Model of an ion on its first red and second blue sidebands with a Kerr term: bounds on ⟨σz⟩

A doublet (σz = ±1, σ₊ = σ₋† = |↑⟩⟨↓|) couples to an untruncated oscillator a. In units of a's quantum,
H = a†a + σz + 0.02a†²a² + (aσ₊ + a†σ₋) + 0.1(a†²σ₊ + a²σ₋).
Enclose ⟨σz⟩ in the lowest of the states that H connects to |0,↑⟩ (no quanta).

Bounds are rounded outwards (lower ones down, upper ones up), and pivots are rounded down. Widths come from the printed numbers.

a²σ₋ annihilates |0,↑⟩, and a†σ₋ and a†²σ₊ alternately generate |0,↑⟩, |1,↓⟩, |3,↑⟩, |4,↓⟩, |6,↑⟩, …. In this chain d(n) = ⟨n|H|n⟩ and β(n) = ⟨n−1|H|n⟩², counting sites from 0.
|3j,↑⟩: d(2j) = 3j + 1 + 0.02(3j)(3j−1) = 0.18j² + 2.94j + 1, β(2j) = 0.01(3j)(3j−1).
|3j+1,↓⟩: d(2j+1) = (3j+1) − 1 + 0.02(3j+1)(3j) = 0.18j² + 3.06j, β(2j+1) = 3j+1.
Thus d = 1, 0, 4.12, 3.24, 7.6, 6.84, 11.44, 10.8, … and β = 0, 1, 0.06, 4, 0.3, 7, 0.72, 10, ….

The lowest state is a trial state for H + εσz, whose lowest level therefore obeys E(ε) ≤ E(0) + ε⟨σz⟩. So E(0) is needed from above, and E(±ε) from below. The state ψ = (123, −200, 13, −7) has Σψ² = 55347 and Σdψ² = 15129 + 696.28 + 158.76 = 15984.04, and the links subtract 2(24600√1 + 2600√0.06 + 91√4) ≥ 50837.7, so ⟨H⟩ ≤ (15984.04 − 50837.7)/55347 ≤ −0.6297. Its own value of σz, (15129 − 40000 + 169 − 49)/55347 ≈ −0.447, is no bound.

For ε = 0.05, d(2j) = 0.18j² + 2.94j + 1.05 and d(2j+1) = 0.18j² + 3.06j − 0.05. For any weight q > 0, a link can lower the energy by at most qψ(n)² + (β/q)ψ(n−1)², by a completed square. So H ≥ diag R, with R(n) = d(n) − q(n) − β(n+1)/q(n+1) and q(0) = 0. The weights q(2j) = 0.8(3j) and q(2j+1) = 0.8(3j+1) give
R(2j) = 0.18j² + 2.94j + 1.05 − 0.8(3j) − 1.25 = 0.18j² + 0.54j − 0.2,
R(2j+1) = 0.18j² + 3.06j − 0.05 − 0.8(3j+1) − 0.0125(3j+2) = 0.18j² + 0.6225j − 0.875.
Beyond site 3, R(n) ≥ R(5) = 1.09 ≥ x = −0.6532, so there the pivots of H − x, eliminated inwards by p(n) = d(n) − x − β(n+1)/p(n+1), are at least q(n). From q(4) = 4.8, rounding down:
p(3): 3.8432 − 0.3/4.8 → 3.7807
p(2): 4.8232 − 4/3.7807 → 3.7651
p(1): 0.6032 − 0.06/3.7651 → 0.5872
p(0): 1.7032 − 1/0.5872 → 0.0002
All are positive, so E(0.05) ≥ −0.6532.

For ε = −0.05, d(2j) = 0.18j² + 2.94j + 0.95 and d(2j+1) = 0.18j² + 3.06j + 0.05. The same q gives R(2j) = 0.18j² + 0.54j − 0.3 and R(2j+1) = 0.18j² + 0.6225j − 0.775. Beyond site 3, R(n) ≥ R(5) = 1.19 ≥ x = −0.6084, and from q(4) = 4.8:
p(3): 3.8984 − 0.3/4.8 → 3.8359
p(2): 4.6784 − 4/3.8359 → 3.6356
p(1): 0.6584 − 0.06/3.6356 → 0.6418
p(0): 1.5584 − 1/0.6418 → 0.0002
So E(−0.05) ≥ −0.6084.

Hence ⟨σz⟩ ≥ (−0.6532 + 0.6297)/0.05 = −0.47 and ⟨σz⟩ ≤ (−0.6297 + 0.6084)/0.05 = −0.426. With more digits in the energies:
last site kept | ε | lower | upper | width/range of σz
1 | ±0.1 | −0.68 | −0.23 | 0.23
1 | ±0.01 | −2.28 | 1.37 | 1.8
1 | ±0.001 | −18.7 | 17.7 | 18
3 | ±0.1 | −0.484 | −0.411 | 0.037
3 | ±0.01 | −0.458 | −0.439 | 0.0095
3 | ±0.001 | −0.51 | −0.39 | 0.060
7 | ±0.1 | −0.483 | −0.412 | 0.036
7 | ±0.01 | −0.4524 | −0.4453 | 0.0036
7 | ±0.001 | −0.44921 | −0.44849 | 3.6e-4

The curvature −E″(0) ≈ 0.70 adds about 0.70|ε| to the width at small ε, while errors in the energies are divided by |ε|. From the row with last site 7 and ε = ±0.001, −0.44921 ≤ ⟨σz⟩ ≤ −0.44849.